Proving which isomer is lower

Example 1: hydrazoic acid or the triplet HN₃ (SMILES [N]=N[NH]), in 6-31G

A. Hydrazoic acid (HN₃, SMILES N=[N+]=[N-], with its heavy atoms numbered from the left). Its nuclei are fixed at these points, in Å:
N1 0.136 −1.073 0
N2 −0.043 0.1 0
N3 −0.003 1.22 0
H −0.623 −1.731 0
We keep 16 electrons in 26 localized RHF/6-31G orbitals, and freeze 6 core electrons. They are 8 filled, 5 empty valence and 13 outer. Its Hartree–Fock energy is −163.72361 hartree.

B. The triplet HN₃ (SMILES [N]=N[NH], with its heavy atoms numbered from the left). Its nuclei are fixed at these points, in Å:
N1 −0.029 −0.221 −1.147
N2 0.064 0.383 −0.11
N3 −0.069 −0.025 1.062
H 0.241 −0.954 1.359
We keep 16 electrons in 26 localized ROHF/6-31G orbitals of the triplet, and freeze 6 core electrons. They are 7 filled, 2 half filled, 4 empty valence and 13 outer. Its Hartree–Fock energy is −163.67880 hartree.

Each has a Hamiltonian H in its orbitals, defined by its integrals rounded to doubles. Let E(A) and E(B) be their lowest energies as a singlet and a triplet respectively, in this finite basis and not the continuum. They are in millihartree, each measured from its own Hartree–Fock energy as rounded above. Hartree–Fock means the solution that our iterations reach, which need not be the lowest. Bounds are proved, rounding errors included, and other numbers are only computed. The bounds on each energy are rounded outwards, and their sums and differences come from the printed numbers. A solve can stop short of its optimum, usually by under 0.1 millihartree, so two solves of the same program can differ slightly. We want the change in total energy from A to B, with the nuclei fixed. Hartree–Fock puts it at 44.81, so it is D = 44.81 + E(B) − E(A).

To gauge the correlation, we look at some of the strongest pair excitations, which move both electrons of a filled orbital i to an empty one a. Each couples to Hartree–Fock by K = (ia|ia) and lies Δ above it, so mixing in that one alone changes the energy by Δ/2 − √(Δ²/4 + K²).
A. Pair excitations: π(N2–N3) → π*(N2–N3) has K = 163 and Δ = 1029, which give −25.2; πz(N2–N3) → πz*(N1–N2–N3) has K = 145 and Δ = 1054, which give −19.6.
B. Pair excitations: π′(N1–N2) → π*(N1–N2) has K = 153 and Δ = 851, which give −26.7; σ(N3–H) → σ*(N3–H) has K = 163 and Δ = 1958, which give −13.5.

A lower bound L comes from a semidefinite program that writes H − L as a sum of squares, plus terms that vanish at this electron number and spin. The P, Q and G conditions supply the squares O†O in which O is a sum of terms a_p a_q (P), of terms a†_p a†_q (Q), or of terms a†_p a_q and a constant (G). The T2′ condition supplies (C + u)†(C + u) + (C + v)(C + v)†, whose three-body parts cancel. Here C is a sum of cubic terms a†_p a_q a_r, and u and v are sums of single annihilators. For a singlet we use the doublet part of T2′, in which C has spin ½, and otherwise its terms that change S_z by ½, in the state with S_z = S. The dual program minimizes the energy over one- and two-electron density matrices that give the vanishing terms a zero mean and no allowed square a negative one. No real state need have these relaxed density matrices. A square's mean is a quadratic form in its coefficients, so each condition says that this form's matrix has no negative eigenvalue. To write it, we normal-order the terms with respect to Hartree–Fock, and count distinct products of spin-orbital operators as orthonormal.

Upper bounds come from selected-CI trial states. For each energy we try two or more choices of orbitals and starting point, suggested by a rough solve with T2′ in full, and keep the most promising.

Errors don't cancel when we bound each energy separately: a lower bound on D needs lower bounds on the energies that it adds and upper bounds on those that it subtracts. We first compute a series of bounds on each energy, from cheap to costly. To see which of them matter for D, we then start from the cheapest and bring in the others one at a time. Each step goes where the slack is, as judged from the bounds already in use. We estimate each energy as its trial state's plus the second-order perturbation correction, and a bound's slack as its distance from that estimate. If a lower bound passes the estimate, we measure the slack from that bound instead. Where a second-order correction has too many terms to sum, we estimate it from a random sample of them. Until the sign of D is proved, we aim to prove the sign of its present estimate. A lower bound is raised by allowing T2′ on more index triples pqr, with any u and v. Occupied means filled or half filled in Hartree–Fock, and outer orbitals are the empty ones beyond the valence shells. We give the lowest eigenvalue of that T2′ matrix at the previous lower bound's relaxed density matrices, in thousandths. A negative eigenvalue is a violation, and any above −0.05 is shown as 0.

We start with the smallest trial states, and the lower bounds from P, Q and G alone:
energy | determinants | in | upper bound | correction | estimate | lower bound
E(A) | 3,000 | localized orbitals | −320.87 | −47.43 | −368.30 | −474.47
E(B) | 2,000 | localized orbitals | −238.81 | −93.83 | −332.64 | −441.64
So D ≥ 44.81 − 441.64 + 320.87 = −75.96 and D ≤ 44.81 − 238.81 + 474.47 = 280.47, and we estimate D ≈ 80.47.

Step 1, aiming to prove D > 0. The slack that we can reduce is 47.43 above E(A) and 109.00 below E(B).
We take the next lower bound on E(B), which allows T2′ on the 2106 triples with q and r occupied, where the lowest eigenvalue is −30.1. Then E(B) ≥ −404.95, which gains 36.69.
So D ≥ 44.81 − 404.95 + 320.87 = −39.27.

Step 2, aiming to prove D > 0. The slack that we can reduce is 47.43 above E(A) and 72.31 below E(B).
We take the next lower bound on E(B), which allows T2′ on the 8788 triples with at most one outer index, where the lowest eigenvalue is −30.6. Then E(B) ≥ −351.26, which gains 53.69.
So D ≥ 44.81 − 351.26 + 320.87 = 14.42.

That proves that A lies below B. We go on to narrow the interval.

Step 3. The slack that we can reduce is 106.17 below E(A), 47.43 above E(A), 18.62 below E(B) and 93.83 above E(B).
We take the next lower bound on E(A), which allows T2′ on the 1664 triples with q and r occupied, where the lowest eigenvalue is −26.8. Then E(A) ≥ −445.30, which gains 29.17.
So D ≤ 44.81 − 238.81 + 445.30 = 251.30.

Step 4. The slack that we can reduce is 77.00 below E(A), 47.43 above E(A), 18.62 below E(B) and 93.83 above E(B).
We take the next trial state for E(B), of about 10,000 determinants. Then E(B) ≤ −281.88, which gains 43.07, and the correction of −44.18 makes the estimate −326.06.
So D ≤ 44.81 − 281.88 + 445.30 = 208.23.

Step 5. The slack that we can reduce is 77.00 below E(A), 47.43 above E(A), 25.20 below E(B) and 44.18 above E(B).
We take the next lower bound on E(A), which allows T2′ on the 8788 triples with at most one outer index, where the lowest eigenvalue is −23.2. Then E(A) ≥ −390.91, which gains 54.39.
So D ≤ 44.81 − 281.88 + 390.91 = 153.84.

Step 6. The slack that we can reduce is 22.61 below E(A), 47.43 above E(A), 25.20 below E(B) and 44.18 above E(B).
We take the next trial state for E(A), of about 30,000 determinants. Then E(A) ≤ −350.00, which gains 29.13, and the correction of −19.05 makes the estimate −369.05.
So D ≥ 44.81 − 351.26 + 350.00 = 43.55.

Step 7. The slack that we can reduce is 21.86 below E(A), 19.05 above E(A), 25.20 below E(B) and 44.18 above E(B).
We take the next trial state for E(B), of about 200,000 determinants. Then E(B) ≤ −313.70, which gains 31.82, and the correction of −16.86 makes the estimate −330.56.
So D ≤ 44.81 − 313.70 + 390.91 = 122.02.

Step 8. The slack that we can reduce is 21.86 below E(A), 19.05 above E(A), 20.70 below E(B) and 16.86 above E(B).
We take the next lower bound on E(A), which allows T2′ on all 17576 triples, where the lowest eigenvalue is −4.3. Then E(A) ≥ −374.62, which gains 16.29.
So D ≤ 44.81 − 313.70 + 374.62 = 105.73.

Step 9. The slack that we can reduce is 19.05 above E(A), 20.70 below E(B) and 16.86 above E(B).
We take the next lower bound on E(B), which allows T2′ on all 17576 triples, where the lowest eigenvalue is −4.9. Then E(B) ≥ −335.03, which gains 16.23.
So D ≥ 44.81 − 335.03 + 350.00 = 59.78.

Step 10. The slack that we can reduce is 19.05 above E(A) and 16.86 above E(B).
We take the next trial state for E(A), of about 150,000 determinants. Then E(A) ≤ −360.11, which gains 10.11, and the correction of −10.58 makes the estimate −370.69.
So D ≥ 44.81 − 335.03 + 360.11 = 69.89.

Step 11. The slack that we can reduce is 10.58 above E(A) and 16.86 above E(B).
We take the next trial state for E(B), of about 1.6 million determinants. Then E(B) ≤ −323.69, which gains 9.99, and the correction of −7.95 makes the estimate −331.64.
So D ≤ 44.81 − 323.69 + 374.62 = 95.74.

Step 12. The slack that we can reduce is 10.58 above E(A).
We take the next trial state for E(A), of about 1.5 million determinants. Then E(A) ≤ −367.63, which gains 7.52, and the correction of −3.12 makes the estimate −370.75.
So D ≥ 44.81 − 335.03 + 367.63 = 77.41.

Step 13. The slack that we can reduce is 3.12 above E(A).
We take the next trial state for E(A), of about 2.4 million determinants. Then E(A) ≤ −368.44, which gains 0.81, and the correction of −2.15 makes the estimate −370.59.
So D ≥ 44.81 − 335.03 + 368.44 = 78.22.

In the end 78.22 ≤ D ≤ 95.74, which is about 49.1 to 60.1 kcal/mol. The estimated slack that remains is 7.42 in the lower bounds and 10.10 in the upper bounds.

Example 2: triazene or triplet triazene, in STO-3G

The definitions and methods carry over from above, with every symbol now referring to this example.

A. Triazene (H₃N₃, SMILES NN=N, with its heavy atoms numbered from the left). Its nuclei are fixed at these points, in Å:
N1 0.145 −1.034 0
N2 −0.499 0.114 0
N3 0.083 1.182 0
H4 1.166 −1.084 0
H5 −0.397 −1.881 0
H6 1.125 1.134 0
We keep 18 electrons in 15 localized RHF/STO-3G orbitals, and freeze 6 core electrons. They are 9 filled and 6 empty valence. Its Hartree–Fock energy is −162.84748 hartree.

B. Triplet triazene (H₃N₃, SMILES NN=N, with its heavy atoms numbered from the left). Its nuclei are fixed at these points, in Å:
N1 0.119 0.147 −1.133
N2 −0.006 −0.433 0.102
N3 −0.135 0.158 1.211
H4 −0.258 −0.478 −1.839
H5 −0.305 1.074 −1.191
H6 0.711 0.302 1.767
We keep 18 electrons in 15 localized ROHF/STO-3G orbitals of the triplet, and freeze 6 core electrons. They are 8 filled, 2 half filled and 5 empty valence. Its Hartree–Fock energy is −162.81846 hartree.

Let E(A) and E(B) be their lowest energies as a singlet and a triplet respectively, in this finite basis and not the continuum. They are in millihartree, each measured from its own Hartree–Fock energy as rounded above. We want the change in total energy from A to B, with the nuclei fixed. Hartree–Fock puts it at 29.02, so it is D = 29.02 + E(B) − E(A).

A. Pair excitations: π(N2–N3) → π*(N2–N3) has K = 183 and Δ = 787, which give −40.5; σ(N3–H6) → σ*(N3–H6) has K = 171 and Δ = 1860, which give −15.6.
B. Pair excitations: σ(N1–H4) → σ*(N1–H4) has K = 168 and Δ = 1926, which give −14.5; σ(N1–H5) → σ*(N1–H5) has K = 167 and Δ = 1934, which give −14.3.

Occupied means filled or half filled in Hartree–Fock.

We start with the smallest trial states, and the lower bounds from P, Q and G alone:
energy | determinants | in | upper bound | correction | estimate | lower bound
E(A) | 3,000 | localized orbitals | −195.05 | −5.78 | −200.83 | −260.10
E(B) | 3,000 | localized orbitals | −152.11 | −7.85 | −159.96 | −211.96
So D ≥ 29.02 − 211.96 + 195.05 = 12.11 and D ≤ 29.02 − 152.11 + 260.10 = 137.01, and we estimate D ≈ 69.89.

That already proves that A lies below B. We go on to narrow the interval.

Step 1. The slack that we can reduce is 59.27 below E(A), 5.78 above E(A), 52.00 below E(B) and 7.85 above E(B).
We take the next lower bound on E(A), which allows T2′ on the 1215 triples with q and r occupied, where the lowest eigenvalue is −21.2. Then E(A) ≥ −235.37, which gains 24.73.
So D ≤ 29.02 − 152.11 + 235.37 = 112.28.

Step 2. The slack that we can reduce is 34.54 below E(A), 5.78 above E(A), 52.00 below E(B) and 7.85 above E(B).
We take the next lower bound on E(B), which allows T2′ on the 1500 triples with q and r occupied, where the lowest eigenvalue is −28.8. Then E(B) ≥ −187.88, which gains 24.08.
So D ≥ 29.02 − 187.88 + 195.05 = 36.19.

Step 3. The slack that we can reduce is 34.54 below E(A), 5.78 above E(A), 27.92 below E(B) and 7.85 above E(B).
We take the next lower bound on E(A), which allows T2′ on the 2835 triples with q or r occupied, where the lowest eigenvalue is −16.1. Then E(A) ≥ −210.01, which gains 25.36.
So D ≤ 29.02 − 152.11 + 210.01 = 86.92.

Step 4. The slack that we can reduce is 9.18 below E(A), 5.78 above E(A), 27.92 below E(B) and 7.85 above E(B).
We take the next lower bound on E(B), which allows T2′ on the 3000 triples with q or r occupied, where the lowest eigenvalue is −13.9. Then E(B) ≥ −167.38, which gains 20.50.
So D ≥ 29.02 − 167.38 + 195.05 = 56.69.

Step 5. The slack that we can reduce is 9.18 below E(A), 5.78 above E(A), 7.42 below E(B) and 7.85 above E(B).
We take the next lower bound on E(A), which allows T2′ on all 3375 triples, where the lowest eigenvalue is −2.5. Then E(A) ≥ −203.64, which gains 6.37.
So D ≤ 29.02 − 152.11 + 203.64 = 80.55.

Step 6. The slack that we can reduce is 5.78 above E(A), 7.42 below E(B) and 7.85 above E(B).
We take the next trial state for E(B), of about 60,000 determinants. Then E(B) ≤ −160.90, which gains 8.79, and the correction of −1.05 makes the estimate −161.95.
So D ≤ 29.02 − 160.90 + 203.64 = 71.76.

Step 7. The slack that we can reduce is 5.78 above E(A), 5.43 below E(B) and 1.05 above E(B).
We take the next trial state for E(A), of about 60,000 determinants. Then E(A) ≤ −200.91, which gains 5.86, and the correction of −0.61 makes the estimate −201.52.
So D ≥ 29.02 − 167.38 + 200.91 = 62.55.

Step 8. The slack that we can reduce is 0.61 above E(A), 5.43 below E(B) and 1.05 above E(B).
We take the next lower bound on E(B), which allows T2′ on all 3375 triples, where the lowest eigenvalue is −1.3. Then E(B) ≥ −163.69, which gains 3.69.
So D ≥ 29.02 − 163.69 + 200.91 = 66.24.

Step 9. The slack that we can reduce is 0.61 above E(A) and 1.05 above E(B).
We take the next trial state for E(B), of about 300,000 determinants. Then E(B) ≤ −161.78, which gains 0.88, and the correction of −0.19 makes the estimate −161.97.
So D ≤ 29.02 − 161.78 + 203.64 = 70.88.

Step 10. The slack that we can reduce is 0.61 above E(A) and 0.19 above E(B).
We take the next trial state for E(A), of about 600,000 determinants. Then E(A) ≤ −201.55, which gains 0.64, and the correction of −0.04 makes the estimate −201.59.
So D ≥ 29.02 − 163.69 + 201.55 = 66.88.

Step 11. The slack that we can reduce is 0.19 above E(B).
We take the next trial state for E(B), of about 1.4 million determinants. Then E(B) ≤ −161.96, which gains 0.18, and the correction of −0.02 makes the estimate −161.98.
So D ≤ 29.02 − 161.96 + 203.64 = 70.70.

In the end 66.88 ≤ D ≤ 70.70, which is about 42.0 to 44.4 kcal/mol. The estimated slack that remains is 3.76 in the lower bounds and 0.06 in the upper bounds.

Example 3: nitrosamine or triplet nitrosamine, in 6-31G

The definitions and methods carry over from above, with every symbol now referring to this example.

A. Nitrosamine (H₂N₂O, SMILES NN=O, with its heavy atoms numbered from the left). Its nuclei are fixed at these points, in Å:
N1 0.139 −1.012 0
N2 −0.487 0.135 0
O 0.212 1.133 0
H4 1.159 −1.078 0
H5 −0.419 −1.85 0
We keep 18 electrons in 28 localized RHF/6-31G orbitals, and freeze 6 core electrons. They are 9 filled, 5 empty valence and 14 outer. Its Hartree–Fock energy is −184.73067 hartree.

B. Triplet nitrosamine (H₂N₂O, SMILES NN=O, with its heavy atoms numbered from the left). Its nuclei are fixed at these points, in Å:
N1 −0.026 −1.123 0
N2 0.387 0.134 0
O −0.198 1.23 0
H4 −0.473 −1.457 −0.853
H5 −0.473 −1.457 0.853
We keep 18 electrons in 28 localized ROHF/6-31G orbitals of the triplet, and freeze 6 core electrons. They are 8 filled, 2 half filled, 4 empty valence and 14 outer. Its Hartree–Fock energy is −184.67398 hartree.

Let E(A) and E(B) be their lowest energies as a singlet and a triplet respectively, in this finite basis and not the continuum. They are in millihartree, each measured from its own Hartree–Fock energy as rounded above. We want the change in total energy from A to B, with the nuclei fixed. Hartree–Fock puts it at 56.69, so it is D = 56.69 + E(B) − E(A).

A. Pair excitations: πz(N2–O) → πz*(N1–N2–O) has K = 160 and Δ = 857, which give −28.9; σ(N2–O) → σ*(N2–O) has K = 205 and Δ = 2777, which give −15.1.
B. Pair excitations: σ(N1–H5) → σ*(N1–H5) has K = 165 and Δ = 1958, which give −13.8; σ(N2–O) → σ*(N2–O) has K = 187 and Δ = 2699, which give −12.9.

Occupied means filled or half filled in Hartree–Fock, and outer orbitals are the empty ones beyond the valence shells.

We start with the smallest trial states, and the lower bounds from P, Q and G alone:
energy | determinants | in | upper bound | correction | estimate | lower bound
E(A) | 3,000 | localized orbitals | −320.22 | −50.09 | −370.31 | −484.14
E(B) | 2,000 | localized orbitals | −274.01 | −86.12 | −360.13 | −460.16
So D ≥ 56.69 − 460.16 + 320.22 = −83.25 and D ≤ 56.69 − 274.01 + 484.14 = 266.82, and we estimate D ≈ 66.87.

Step 1, aiming to prove D > 0. The slack that we can reduce is 50.09 above E(A) and 100.03 below E(B).
We take the next lower bound on E(B), which allows T2′ on the 6400 triples with at least two indices occupied, where the lowest eigenvalue is −34.0. Then E(B) ≥ −401.06, which gains 59.10.
So D ≥ 56.69 − 401.06 + 320.22 = −24.15.

Step 2, aiming to prove D > 0. The slack that we can reduce is 50.09 above E(A) and 40.93 below E(B).
We take the next trial state for E(A), of about 15,000 determinants. Then E(A) ≤ −345.22, which gains 25.00, and the correction of −29.30 makes the estimate −374.52.
So D ≥ 56.69 − 401.06 + 345.22 = 0.85.

That proves that A lies below B. We go on to narrow the interval.

Step 3. The slack that we can reduce is 109.62 below E(A), 29.30 above E(A), 40.93 below E(B) and 86.12 above E(B).
We take the next lower bound on E(A), which allows T2′ on the 5346 triples with at least two indices occupied, where the lowest eigenvalue is −27.9. Then E(A) ≥ −432.07, which gains 52.07.
So D ≤ 56.69 − 274.01 + 432.07 = 214.75.

Step 4. The slack that we can reduce is 57.55 below E(A), 29.30 above E(A), 40.93 below E(B) and 86.12 above E(B).
We take the next trial state for E(B), of about 10,000 determinants. Then E(B) ≤ −313.44, which gains 39.43, and the correction of −41.68 makes the estimate −355.12.
So D ≤ 56.69 − 313.44 + 432.07 = 175.32.

Step 5. The slack that we can reduce is 57.55 below E(A), 29.30 above E(A), 45.94 below E(B) and 41.68 above E(B).
We take the next lower bound on E(A), which allows T2′ on the 10976 triples with at most one outer index, where the lowest eigenvalue is −11.3. Then E(A) ≥ −395.89, which gains 36.18.
So D ≤ 56.69 − 313.44 + 395.89 = 139.14.

Step 6. The slack that we can reduce is 21.37 below E(A), 29.30 above E(A), 45.94 below E(B) and 41.68 above E(B).
We take the next lower bound on E(B), which allows T2′ on the 10976 triples with at most one outer index, where the lowest eigenvalue is −9.1. Then E(B) ≥ −377.56, which gains 23.50.
So D ≥ 56.69 − 377.56 + 345.22 = 24.35.

Step 7. The slack that we can reduce is 21.37 below E(A), 29.30 above E(A), 22.44 below E(B) and 41.68 above E(B).
We take the next trial state for E(B), of about 100,000 determinants. Then E(B) ≤ −338.69, which gains 25.25, and the correction of −16.95 makes the estimate −355.64.
So D ≤ 56.69 − 338.69 + 395.89 = 113.89.

Step 8. The slack that we can reduce is 21.37 below E(A), 29.30 above E(A), 21.92 below E(B) and 16.95 above E(B).
We take the next trial state for E(A), of about 75,000 determinants. Then E(A) ≤ −357.83, which gains 12.61, and the correction of −15.87 makes the estimate −373.70.
So D ≥ 56.69 − 377.56 + 357.83 = 36.96.

Step 9. The slack that we can reduce is 22.19 below E(A), 15.87 above E(A), 21.92 below E(B) and 16.95 above E(B).
We take the next lower bound on E(A), which allows T2′ on all 21952 triples, where the lowest eigenvalue is −4.6. Then E(A) ≥ −378.71, which gains 17.18.
So D ≤ 56.69 − 338.69 + 378.71 = 96.71.

Step 10. The slack that we can reduce is 15.87 above E(A), 21.92 below E(B) and 16.95 above E(B).
We take the next lower bound on E(B), which allows T2′ on all 21952 triples, where the lowest eigenvalue is −3.9. Then E(B) ≥ −362.34, which gains 15.22.
So D ≥ 56.69 − 362.34 + 357.83 = 52.18.

Step 11. The slack that we can reduce is 15.87 above E(A) and 16.95 above E(B).
We take the next trial state for E(B), of about 2 million determinants. Then E(B) ≤ −353.06, which gains 14.37, and the correction of −5.72 makes the estimate −358.78.
So D ≤ 56.69 − 353.06 + 378.71 = 82.34.

Step 12. The slack that we can reduce is 15.87 above E(A).
We take the next trial state for E(A), of about 370,000 determinants. Then E(A) ≤ −365.89, which gains 8.06, and the correction of −8.71 makes the estimate −374.60.
So D ≥ 56.69 − 362.34 + 365.89 = 60.24.

Step 13. The slack that we can reduce is 8.71 above E(A).
We take the next trial state for E(A), of about 1.9 million determinants. Then E(A) ≤ −370.89, which gains 5.00, and the correction of −4.00 makes the estimate −374.89.
So D ≥ 56.69 − 362.34 + 370.89 = 65.24.

In the end 65.24 ≤ D ≤ 82.34, which is about 40.9 to 51.7 kcal/mol. The estimated slack that remains is 7.38 in the lower bounds and 9.72 in the upper bounds.